Exactly solvable pieces for the mixed-spin (3/2, 1/2) Heisenberg model on the dice lattice

Spins 3/2 (A sites) and 1/2 (B sites) sit on the infinite dice lattice (the dual of the tiling 3.6.3.6). Its 2D cell has three sites (A, B1, B2), and B1(1,0) is B1 shifted by (1,0) cells. Each cell's six bonds are equivalent, with J = 1: A–B1, A–B1(1,0), A–B1(0,1), A–B2, A–B2(−1,0), A–B2(0,−1).
H = Σ J Sᵢ·Sⱼ counts each bond once, with ħ = 1. Bound the ground-state energy per site, e.

Decimal bounds are rounded outwards (lower ones down, upper ones up). Gaps and percentages come from the printed numbers.

Let c be the mean of ⟨S·S⟩ over the bonds. There are 2 bonds per site, so e = 2c. An operator inequality on a small piece, averaged over its symmetry copies, constrains c in any state. Minimizing e under such constraints gives a lower bound. A piece's sites are numbered as listed, and a sum of spins shares its letter with its quantum number.

Single bonds allow −5/4 ≤ c ≤ 3/4 for spins 1/2 and 3/2, so e ≥ −5/2, with the optimum c = −5/4.

Stars.
(a) On the three-arm star {B1, A, A(−1,0), A(0,−1)}, K = S₂+S₃+S₄ and T = S₁+K give S₁·K = (1/2)T(T+1) − (1/2)K(K+1) − 3/8, with minimum −11/4 at (K, T) = (9/2, 4) (next −9/4 at (7/2, 3), then −7/4 at (5/2, 2)). Its three bonds give 3c ≥ −11/4, which the last optimum's −15/4 violates.
By (a), e = (2/3)(3c) ≥ −11/6, now at c = −11/12.

Complete multipartite pieces.
(b) On the square {B2, B1(1,0), A, A(1,0)} (opposite corners first), K = S₁+S₂, L = S₃+S₄ and T = K+L give K·L = (1/2)T(T+1) − (1/2)L(L+1) − (1/2)K(K+1), with minimum −4 at (K, L, T) = (1, 3, 2) (next −3 at (1, 2, 1)). Its four bonds give 4c ≥ −4, which the last optimum's −11/3 satisfies.
They gain nothing, as c = −11/12 still satisfies the one inequality kept for these pieces.

Trial states give upper bounds.
Put B1 and B2 down and A up in every cell. Then 6 of 6 bonds are antiparallel, so c = −3/4 and e ≤ −3/2 = −1.5.
On each antiparallel bond, with i up and j down, now apply exp(−2iθ SˣᵢSʸⱼ), and write s = sin θ, u = cos θ. These gates commute, and a partner of spin S shortens a site's mean spin by u^(2S). Summing 2S over a site's partners gives m = 6 (A) and 9 (B1, B2). With g = uᵐ⁻¹, a gated bond's ⟨S·S⟩ is multiplied by gᵢgⱼ + s(gᵢ + gⱼ):
  c = −(3/4)u¹³ − (3/4)su⁵ − (3/4)su⁸
At s = 0.14, c ≈ −0.85639 and e ≤ −1.7127.

Each row keeps the pieces above it, except in the last column. Gaps run from the exact fractions above to the −1.7127 of the gated state, relative to its magnitude.
pieces added | inequalities kept for these pieces (the strongest for each left side) | e ≥ | gap | e ≥ from these and single bonds
single bonds | 2 | −2.5000 | 46% | −2.5000
stars | 1 | −1.8334 | 7.0% | −1.8334
complete multipartite pieces | 1 | −1.8334 | 7.0% | −2.0000
The last column also rests on:
  for complete multipartite pieces, e = (1/2)(4c) ≥ −2

So −1.8334 ≤ e ≤ −1.7127.